A donor in a parabolic dot and a magnetic field

The confinement has ω_x = 0.5, ω_y = 0.5 and ω_z = 0.5, and B = 3 lies along z. In effective atomic units and without spin, H = ½(p + A)² + 0.125x² + 0.125y² + 0.125z² − 1/r, with A = (−1.5y, 1.5x, 0). Enclose E, the lowest level with L_z = m = −1 and odd parity under z → −z, in the 3D continuum.

Bounds, including intermediate ones, are rounded outwards (lower ones down, upper ones up), and each ε up to which W ≥ 0 is proved is rounded down. Gaps and percentages come from the printed numbers.

In this sector H = H₀ − 1/r with H₀ = ½p² + 1.25ρ² + 0.125z² − 1.5, where ρ² = x² + y². Its transverse frequency is 1.581. Its spectrum in the sector starts at E₀ = 2·1.581 + 1.5·0.5 − 1.5 ≈ 2.412.

Dropping the harmonic terms leaves the Coulomb level n = 3, so E ≥ −1/18 − 1.5. By the diamagnetic inequality in the half-space z > 0, 0.125(p + A)² − 1/r ≥ −0.125/0.25. The rest of H is at least 1.9354, so E ≥ 1.4354. The tangent 1.25ρ² ≥ 1.5791 − 0.49875/ρ² turns |m| = 1 into 0.05 and n into 2.05, so dropping the well in z, E ≥ −0.0399. Giving 0.08p² to the attraction puts its level n = 3 at −(1/18)/0.16. Then H₀ − 0.08p² starts at 3.9123·√0.84 − 1.5 ≥ 2.0856. Together, E ≥ 1.7383. From above, the trial function r² e^(−λr) with nℓ = 3d has ⟨H⟩ = 0.5λ² − (1/3)λ − 1.5 + 10.75/λ², and λ = 2.2 gives E ≤ 2.4078.

To prove E ≥ ε, show that H − ε has no negative eigenvalue. For a share t of the kinetic energy, write H − ε = [t(p² + λ²)/2 − 1/r] + W. The bracket is diagonal in the Sturmians, which are Coulomb functions with the common exponent λ and ⟨1/r⟩ = 1. Its entries are tλn − 1, with n = radial nodes + ℓ + 1, so only the first few are negative. If W ≥ 0, then W ≥ WP(PWP)⁻¹PW for any projector P (Aronszajn), and with P on a few Sturmians that leaves a finite matrix. For one function φ, with w = ⟨s, Wφ⟩ on each Sturmian s, the determinant changes sign, so that one negative eigenvalue is lifted, if ⟨φ, Wφ⟩ + Σw²/(tλn − 1) < 0. Sturmians left out of a table have w = 0.

Take t = 0.1202, λ = 2.5 and ε = 1.791. Then H₀ − 0.0601p² starts at 3.9123·√0.8798 − 1.5 ≥ 2.1696. That is at least ε + tλ²/2 = 2.166625, so W ≥ 0. For the single Sturmian φ with nℓ = 3d,
  Wφ = [6.5985/r − 6.416 + 1.25ρ² + 0.125z²]φ.
The table has each operator's element between s and φ at λ = 1. By scaling, w is their sum with the weights −6.416/2.5 = −2.5664, 1.25/2.5³ = 0.08 and 0.125/2.5³ = 0.008, plus 6.5985 for s = φ.
s (nℓ) | overlap | ρ² | z² | w | tλn − 1 | w²/(tλn − 1)
3d | 3 | 24 | 18 | 0.9633 | −0.0985 | −9.421
4d | −√6/2 | −12√6 | −9√6 | 0.6153 | 0.202 | 1.874
5d | 0 | 24√21/7 | 18√21/7 | 1.351 | 0.5025 | 3.632
5g | 0 | −30√14/7 | 30√14/7 | −1.155 | 0.5025 | 2.655
6d | 0 | −6√14/7 | −9√14/14 | −0.2758 | 0.803 | 0.09473
6g | 0 | 6√35/7 | −6√35/7 | 0.3651 | 0.803 | 0.1660
The last column and ⟨φ, Wφ⟩ = 0.9633 add up to −0.036 < 0. That lifts the bracket's only negative entry, so E ≥ 1.791.

Now P takes all Sturmians with n ≤ N. The upper bound is Rayleigh–Ritz's in the same shells, with its own λ, and both are checked in interval arithmetic.
N | functions | λ | t | lower | upper | gap/binding | seconds, given λ
3 | 1 | 2.5 | 0.121 | 1.789 | 2.41 | 1.1 | 0.01
4 | 2 | 3.5 | 0.0755 | 1.795 | 2.22 | 0.73 | 0.01
5 | 4 | 2.7 | 0.1053 | 1.815 | 1.94 | 0.21 | 0.01
7 | 9 | 3 | 0.0905 | 1.8232 | 1.847 | 0.041 | 0.01
9 | 16 | 3 | 0.09023 | 1.82554 | 1.8292 | 0.0062 | 0.02
12 | 30 | 4 | 0.0587 | 1.826019 | 1.82633 | 5.3e-4 | 0.03
16 | 56 | 4 | 0.0587 | 1.826071 | 1.8260871 | 2.7e-5 | 0.04
22 | 110 | 5 | 0.04 | 1.826083146 | 1.826083229 | 1.4e-7 | 0.03
λ and t are only roughly tuned in each row, so a row can do worse than an earlier bound. With E₀ ≈ 2.4122776602, the binding energy obeys 0.586194431 ≤ E₀ − E ≤ 0.586194515, and relative gaps use its lower end. The earlier lower bounds fall short of the best upper one by 577% (free atom), 67% (diamagnetic inequality), 318% (tangent), 15% (shared kinetic energy) and 6.0% (one-function projection). For a host like InP (mass 0.08, permittivity 12.5) the energy unit is 13.9 meV, so this level lies about 8.15 meV below E₀ at 28.9 T.

Keeping only the lowest angular momenta, at N = 16 and the same λ, with t searched afresh:
max ℓ | its weight in ψ at N = 22 (uncertified) | lower | upper
2 | 0.8282 | 1.801 | 2.16
4 | 0.1504 | 1.8231 | 1.889
6 | 0.0190 | 1.8257 | 1.837
8 | 0.0021 | 1.82601 | 1.8277
10 | 2.1e-4 | 1.826063 | 1.82628

At N = 16 and λ = 4, a small t leaves more Sturmians with tλn < 1, and a large t makes W ≥ 0 fail sooner:
t | 1/(tλ) | W ≥ 0 is proved up to ε = | lower
0.006 | 41.7 | 2.3525 | none found
0.01 | 25.0 | 2.3126 | none found
0.03 | 8.33 | 2.1131 | 1.82586
0.0587 | 4.26 | 1.8261 | 1.826071
0.11 | 2.27 | 1.3108 | 1.310

The best Ritz function's moments (uncertified), with the first trial's in brackets, are ⟨1/r⟩ ≈ 0.613 (0.733), ⟨ρ²⟩ ≈ 1.21 (1.65) and ⟨z²⟩ ≈ 2.38 (1.24).

Other levels, bounded the same way:
sector | level | lower | upper | level − E ≥ | ≤
m = 0, even in z | 1 | 0.45145 | 0.45147 | −1.37464 | −1.37461
m = 0, odd in z | 1 | 1.63536 | 1.63537 | −0.19073 | −0.19071
m = −1, even in z | 1 | 1.03997 | 1.04001 | −0.78612 | −0.78607

Varying B:
B | E₀ | binding at least | at most
1.05 | 1.675 | 0.48770 | 0.48773
2.1 | 2.026 | 0.54739 | 0.54740
3 | 2.412 | 0.58619 | 0.58620
4.2 | 2.967 | 0.62492 | 0.62493